Torsional levels of methylglyoxal

Let φ be the O–C–C–O dihedral angle of methylglyoxal (SMILES CC(=O)C=O). In cm⁻¹, on 2π-periodic functions,

H = −(d/dφ)F(d/dφ) + V, F = 2.23 − 0.06 cos φ + 0.23 cos 2φ,
V = 1397 + 891 cos φ − 518 cos 2φ + 2 cos 3φ + 14 cos 4φ.

V was fitted to MP2/def2-TZVP energies along a relaxed scan (rms error 5 cm⁻¹), and F to the inverse reduced moment of inertia; the rounded numbers define H. Let E₀ < E₁ < … be the levels whose states are even in φ. Bound the ground level E₀ and the spacings above it, and find what they prove about the shape of methylglyoxal. All claims are about this model, not about experiment.

Bounds, including derived ones, the tabulated min U and any figure marked "at least" or "at most", are rounded outwards (lower ones down, upper ones up). Percentages come from the printed numbers.

Between 0° and 180°, V peaks at 66° (2102.7). The well at 0° has V = 1786.000 and V″ = 939.000, so its harmonic quantum is √(2·2.40000·939.000) = 67.136 and its harmonic ground level 1819.568. The well at 180° has V = 0.000 and V″ = 2757.00, so its harmonic quantum is √(2·2.52000·2757.00) = 117.878 and its harmonic ground level 58.939.

For any S(φ), Barta's inequality with exp S gives E₀ ≥ min U, where U = V − (FS′)′ − FS′². A cosine series S makes U a polynomial in cos φ, whose minimum is checked by Sturm's theorem.

S = −23 cos φ gives U ≈ 837.582 + 850.290 cos φ + 12.380 cos 2φ − 13.870 cos 3φ + 44.417 cos 4φ, with the minimum 57.806 at 172°.

S = −30.688 cos φ − 1.895 cos 2φ gives a U with the minima 58.2389 at 87° and 58.2157 at 172°.

S = −30.481319 cos φ − 1.719297 cos 2φ + 0.0544824 cos 3φ gives a U with the minima 58.254821 at 101°, 58.246747 at 166° and 58.246749 at 180°.

cosines in S | best min U found | distance to the upper bound 58.247192, relative to the zero-point energy 58.2 | time
1 | 57.80 | 0.77% | 80 ms
2 | 58.215 | 0.055% | 100 ms
3 | 58.24674 | 0.00078% | 200 ms

Excited levels need another argument. Keep cos mφ for m ≤ M. Within the omitted waves H ≥ 1.99m², and only the first 4 of them couple back, so a finite matrix bounds every level from below. That floor passes E₁₀ only from m ≈ √(1819/1.99) = 30.2. The upper ends are Ritz values, and the results after this table use M = 42. Rows that would repeat the one above are left out.

M | E₀ | E₁₀ | time
12 | [44, 59] | [644, 2115] | 10 ms
18 | [58.24702, 58.24727] | [1146, 1956] | 20 ms
24 | [58.247191, 58.247192] | [1524, 1866] | 20 ms
30 | [58.247191, 58.247192] | [1806, 1819] | 20 ms
36 | [58.247191, 58.247192] | [1818.634179, 1818.634180] | 30 ms

In this table Barta's bound with 3 cosines is passed at M = 18. The lowest harmonic level, 58.939, is too high by at least 0.69.

With E₁ in [288.4682, 288.4683], the spacing E₁ − E₀ is 230.22 to 230.23. The same truncation works in the other sector, where the bounds are subtracted before rounding. Among sin mφ, the lowest level is 116.05 to 116.06 above E₀. E₀ is about 2044.5 below the lowest peak, at 66°.

Which levels belong to the well at 0°? A Ritz vector's residual, over the certified distance to the neighbouring levels, bounds the error in any probability (Davis–Kahan), here by 4×10⁻⁷. The weights from 0° to 66°, with its symmetric images, are:

level | energy | weight
E₀ | [58.247191, 58.247192] | ≤ 0.001
E₁ | [288.4682, 288.4683] | ≤ 0.001
E₂ | [510.9152, 510.9153] | ≤ 0.001
E₇ | [1488.4797, 1488.4798] | ≤ 0.001
E₈ | [1652.1176, 1652.1177] | ≤ 0.001
E₉ | [1802.4119, 1802.4120] | ≤ 0.001
E₁₀ | [1818.634179, 1818.634180] | ≥ 0.999

The omitted levels, E₃ to E₆, have weights of at most 0.001. So E₁₀ is the first of these levels to lie mostly in that range, and it is below the well's rim, 2102.7. That conformer of methylglyoxal is 1760.3 to 1760.4 cm⁻¹ above the ground level. Against the well at 180°, the minima alone would say 1786.00, and the harmonic levels 1760.63.

Gaps and ratios use the printed bounds unless stated. Intermediate decimals and uncertified values are each rounded from full precision.